Six protons in the 0h11/2 shell with pairing and a hexadecapole force: bounds on the lowest I = 10 level

Six protons occupy one j = 11/2 orbit, a finite basis of 12 states, as in the simplest model of ¹⁵²Yb on a ¹⁴⁶Gd core. In MeV,
H = −1.5 n₀ − 0.27 n₂ + 0.43 n₄ + 0.09 n₆ − 0.4 n₈ + 0.48 n₁₀,
where n_J counts the pairs of angular momentum J = 0, 2, …, 10. The pair energies are those of a hexadecapole–hexadecapole attraction, rounded, with a further 0.5 MeV of attraction for J = 0. Bound E, the lowest of the five levels with total spin I = 10.

Bounds are rounded outwards (lower ones down, upper ones up), and the certificate's collected terms down. Gaps and percentages come from the printed numbers.

⟨H⟩ depends only on the mean n_J ≥ 0, so minimizing it under any conditions that every state obeys bounds E from below. There are 6·5/2 = 15 pairs, so E ≥ 15·(−1.5) = −22.5. Written as a sum over pairs, I² fixes X = 6 n₂ + 20 n₄ + 42 n₆ + 72 n₈ + 110 n₁₀ at I(I + 1) + 6·4·j(j + 1) = 110 + 858 = 968. These sum rules give −7.712, at n₀ = 14/9 and n₈ = 121/9.

The square of the rank-k multipole operator (k = 2, …, 11) can't be negative. Recoupled into pairs, it is G_k = 6 + 2 Σ R_k(J) n_J ≥ 0, with R_k(J) = −12{11/2 11/2 J; 11/2 11/2 k} (a 6j symbol). With v particles unpaired (the seniority), the quasi-spin Casimir gives n₀ = (6 − v)(8 − v)/24. The levels divide into 1 with v = 2, 2 with v = 4 and 2 with v = 6, so n₀ ≤ 1.

Of these 11 inequalities the minimum violates three. Each step imposes the violated one that raises the bound most. Bounds come from the unrounded minima.
1. G₇ = 6 − (461890 n₀ − 204782 n₂ + 127585 n₄ − 114855 n₆ + 182055 n₈ + 27775 n₁₀)/230945 is −7.71 there. Imposing G₇ ≥ 0 gives E ≥ −4.036, at n₂ ≈ 2.749, n₈ ≈ 10.424 and n₁₀ ≈ 1.827. In its place, n₀ ≤ 1 would give −7.022 and G₂ (which was −4.6) would give −7.160.
2. G₈ = 6 + (4862 n₀ − 2482 n₂ + 1921 n₄ − 1335 n₆ − 1173 n₈ − 77 n₁₀)/2431 is −1.89 there. Imposing G₈ ≥ 0 gives E ≥ −3.731, at n₀ ≈ 0.5685, n₂ ≈ 2.738, n₈ ≈ 8.808 and n₁₀ ≈ 2.885. In its place, G₆ (which was −1.8) would give −3.807 and G₂ (which was −0.69) would give −3.956.
3. G₃ = 6 − (6006 n₀ + 3198 n₂ − 1058 n₄ − 2730 n₆ + 294 n₈ + 2574 n₁₀)/3003 is −1.39 there. Imposing G₃ ≥ 0 gives E ≥ −3.660, at n₀ ≈ 0.5408, n₂ ≈ 2.295, n₆ ≈ 0.6938, n₈ ≈ 8.860 and n₁₀ ≈ 2.611. In its place, G₆ (which was −0.070) would give −3.722.
Now all 11 hold. For a certificate, subtract the conditions with rounded multipliers, collect terms, and give all 15 pairs the lowest coefficient:
H ≥ H − 0.6081 G₇ − 0.2117 G₈ − 0.05143 G₃ − 0.01098 (X − 968)
≥ 5.40126 − 0.60434 n₀ − 0.60418 n₂ + 0.36093 n₄ − 0.60409 n₆ − 0.60401 n₈ − 0.60388 n₁₀
≥ 5.40126 − 15·0.60434 ≥ −3.664. The unrounded certificate, which isn't printed, proves the stronger −3.660.
Leaving out one group at a time, the linear program falls to −5.103 without the odd-rank G_k and to −4.036 without the even-rank G_k, and can spare seniority.

Trial states in this sector bound E from above. The one of seniority 2, with n_J ≈ 1.00, 1.08, 1.52, 2.65, 3.75, 5.00, gives E ≤ 0.002. One of greatest G₂, with n_J ≈ 0.66, 1.00, 2.70, 2.26, 2.85, 5.53, gives E ≤ 1.610. The best I = 10 vector in 18 determinants (9 ms), with n_J ≈ 0.70, 1.35, 0.90, 2.73, 5.21, 4.11, gives E ≤ −0.894. The best vector's excess of 2.770 MeV over −3.664 comes from the certificate's terms (multiplier times value in the unrounded state), led by 0.6081·2.04 for G₇ (45%), 0.96527·0.902 for n₄ (31%), 0.2117·2.61 for G₈ (20%) and 0.05143·1.92 for G₃ (4%).

For O of the form a†a†a† (T1) or a†a†a (T2), the three-body terms of O†O + OO† ≥ 0 cancel, which leaves 28 matrix conditions on the n_J, of size ≤ 6. Step 3 violates 17, above all T2 at rank 9/2. That one implies 133 n₀ − 54 n₂ + 113 n₄ + 105 n₆ − 40 n₈ − 15 n₁₀ ≥ 0, where step 3 has −373, and this cut alone gives −3.202. With all 28, a minimum (uncertified) has n_J ≈ 0.81, 1.30, 0.53, 2.67, 6.02, 3.67.
conditions | E ≥ | gap | time
sum rules | −7.712 | 319% | <1 ms
linear program | −3.660 | 129% | 1 ms
+ T1 | −1.838 | 44% | 20 ms
+ T2 | −1.741 | 40% | 50 ms
Gaps to the upper bound are shares of the 2.137 MeV of binding below 1.243, the mean energy of all states. So −1.741 ≤ E ≤ −0.894 MeV, with the lower bound from the T2 row, whose own certificate isn't printed.

Nearby spins have these numbers of levels, two lower bounds and upper bound.
I | levels | linear program | + T1, T2 | E ≤
6 | 7 | −4.407 | −2.856 | −1.204
7 | 4 | −3.517 | −1.634 | 0.344
8 | 6 | −4.077 | −2.369 | −0.385
9 | 4 | −3.347 | −1.320 | 0.124
10 | 5 | −3.660 | −1.741 | −0.894
11 | 2 | −3.137 | −0.891 | 0.316
12 | 4 | −3.017 | −0.617 | 1.408
13 | 2 | −2.845 | −0.311 | 1.488
A further trial vector, of unrestricted spin, puts the ground state at or below −3.522. Run on all 17 possible spins, listed or not, the linear program leaves I = 0, 2, 3, 4, 5, 6, 8 or 10 for it, the least bound among the rest being −3.517 at I = 7. Adding T1 and T2 proves that I = 0, the least bound among the rest being −3.369 at I = 2.